The saturation field of the Hubbard model on the frustrated diamond chain

Spin-½ electrons move on an infinite one-dimensional lattice with sites A, B and C in each cell. Each cell's bonds, with the far end's cell offset in brackets, are of two types:
  α (sides): A–B, A–C, B–A(1), C–A(1), with t = 1
  β (short diagonals): B–C, with t = 0.8
Coordination numbers are 4 for A, and 3 for B and C.

  H = −Σ_bonds t T_ij + Σ_sites U d_i,

with T_ij = Σ_σ (c†_iσ c_jσ + h.c.), n_i = n_i↑ + n_i↓ and d_i = n_i↑ n_i↓. Here U = 1. There is n = 1 electron per site. A field adds −ω times the total Sᶻ. What is the least ω = ω_c at which the state with all spins up is a ground state?

Bounds are rounded outwards (lower ones down, upper ones up), and Lanczos's values of Δ up. Percentages come from the printed bounds.

A lower bound on ω_c. The polarized state cannot hop, and is an eigenstate of H with energy 0 per site. If one flipped spin changes H by Δ, a dilute gas of them wins for ω < −Δ. Apply 2 S⁻_A − S⁻_B − S⁻_C, summed over the cells R with phase exp(ikR) at k = 0. Lanczos's recursion from this state has the diagonal elements 0, 1, 1, 1, 1 and squared couplings 12, 12.64, 400/79, 22864/1975. Two vectors give Δ = 0.5 − √(0.25 + 12) ≤ −3.0000, and further ones −4.2411, −4.4682 and −4.6157.
A larger basis has every configuration, up to translation, that H reaches in a few steps from a flip within one site. With 113 of them, the lowest Δ is about −4.759 at k = 0, −4.711 at π/6, −4.571 at π/3, −4.339 at π/2, −4.021 at 2π/3, −3.625 at 5π/6 and −3.198 at π. At k = 0 the proved bounds are:
steps | configurations | ω_c is at least
1 | 13 | 3.4817
2 | 23 | 4.2411
3 | 31 | 4.5013
4 | 41 | 4.6157
6 | 59 | 4.7065
9 | 85 | 4.7466
12 | 113 | 4.7585
The flip can also fall apart. A hole at k = 0 changes H by at most −2.4565, and a distant down electron at k = 0 by at most −2.2565, so ω_c ≥ 4.713, which is no better.

An upper bound. Spread the terms of one cell of H − ωSᶻ − μ Σ n_i over equivalent places in a cluster operator h, or in several (I, II, …). The whole is then a positive sum of symmetric copies of these, so if all spins up is lowest in each, it is an exact ground state. The table has the least ω for which this was proved, with each type of term's total shared equally and with the shares optimized. In equal sharing, each of several clusters counts once for every symmetric copy that it has per cell. The equivalent sites are B ~ C. Sites are named by position, so B1 is site B of cell 1.
row | sites | bonds | equal weights | optimized | excess over 4.7585 | seconds
(a) | A0 B0; B0 C0 | 1α; 1β | 6.447 | 6.022 | 27% | <0.1
(b) | A0 B0 C0 | 2α 1β | 5.111 | 5.111 | 7.4% | <0.1
(c) | A0 B0 C0 A1 | 4α 1β | 4.977 | 4.977 | 4.6% | <0.1
(d) | A0 B0 C0 A1 B1 | 5α 1β | 5.313 | 4.947 | 4.0% | 0.2
(e) | A0 B0 C0 A1 B1 C1 | 6α 2β | 5.404 | 4.923 | 3.5% | 0.8
(f) | A0 B0 C0 A1 B1 C1 A2 | 8α 2β | 5.274 | 4.882 | 2.6% | 2

Row (a), with sites numbered from 1 as listed, has bonds α 12 in I and β 12 in II. At ω = 6.03 and μ = 0.5, take
  h on I = −4 T_12 + d_1 + 2 d_2 − 0.5 n_1 − n_2 − 6.03 Sᶻ_1 − 8.854 Sᶻ_2.
  h on II = −0.8 T_12 − 3.206(Sᶻ_1 + Sᶻ_2)/2.
All spins up has −8.942 and −1.603. With Sᶻ lower by ½, 1, 3/2, … the lowest levels exceed that by about 0.36, 0.009, 7.89, 14.88 on I; 0.002, 0.003, 1.60, 3.21 on II. So ω_c ≤ 6.03. The table's 6.022 has a separate certificate, not shown, with less rounded coefficients.

Row (b) has bonds α 12 13, β 23. At ω = 5.12 and μ = 0, take
  h = −4(T_12 + T_13)/2 − 0.8 T_23 + d_1 + 2(d_2 + d_3)/2 − 5.12 Sᶻ_1 − 10.24(Sᶻ_2 + Sᶻ_3)/2.
All spins up has −7.68. The levels exceed that by about 0.10, 0.01, 1.49, 5.13, 10.34, 15.36. So ω_c ≤ 5.12. The table's 5.111 has a separate certificate.

Row (c) has bonds α 12 13 24 34, β 23. At ω = 4.98 and μ = −0.032, take
  h = −4(T_12 + T_13 + T_24 + T_34)/4 − 0.8 T_23 + (d_1 + d_4)/2 + 2(d_2 + d_3)/2 + 0.032(n_1 + n_4)/2 + 0.064(n_2 + n_3)/2 − 4.98(Sᶻ_1 + Sᶻ_4)/2 − 9.96(Sᶻ_2 + Sᶻ_3)/2.
All spins up has −7.374. The levels exceed that by about 0.0009, 0.002, 1.08, 2.41, 3.87, 7.53, 11.31, 14.94. So ω_c ≤ 4.98. The table's 4.977 has a separate certificate.

Row (d) has bonds α 12 13 24 34 45, β 23. At ω = 4.95 and μ = −0.01, take
  h = −1.349(T_12 + T_13)/2 − 2.188(T_24 + T_34)/2 − 0.463 T_45 − 0.8 T_23 + 0.241 d_1 + 0.759 d_4 + 1.886(d_2 + d_3)/2 + 0.114 d_5 + 0.068 n_1 − 0.058 n_4 + 0.102(n_2 + n_3)/2 − 0.082 n_5 − 1.67 Sᶻ_1 − 3.28 Sᶻ_4 − 8.754(Sᶻ_2 + Sᶻ_3)/2 − 1.146 Sᶻ_5.
All spins up has −7.395. The levels exceed that by about 0.001, 0.002, 0.52, 1.03, 2.17, 3.34, 4.60, 7.94, 11.51, 14.85. So ω_c ≤ 4.95. The table's 4.947 has a separate certificate.

Row (f) is best, and equal weights reach only 4.977. Result: 4.7585 ≤ ω_c ≤ 4.882. So no larger complex can lie more than 0.1235 per flip below the best of the trial states. The upper bound comes from row (f), by a separate certificate that is not shown.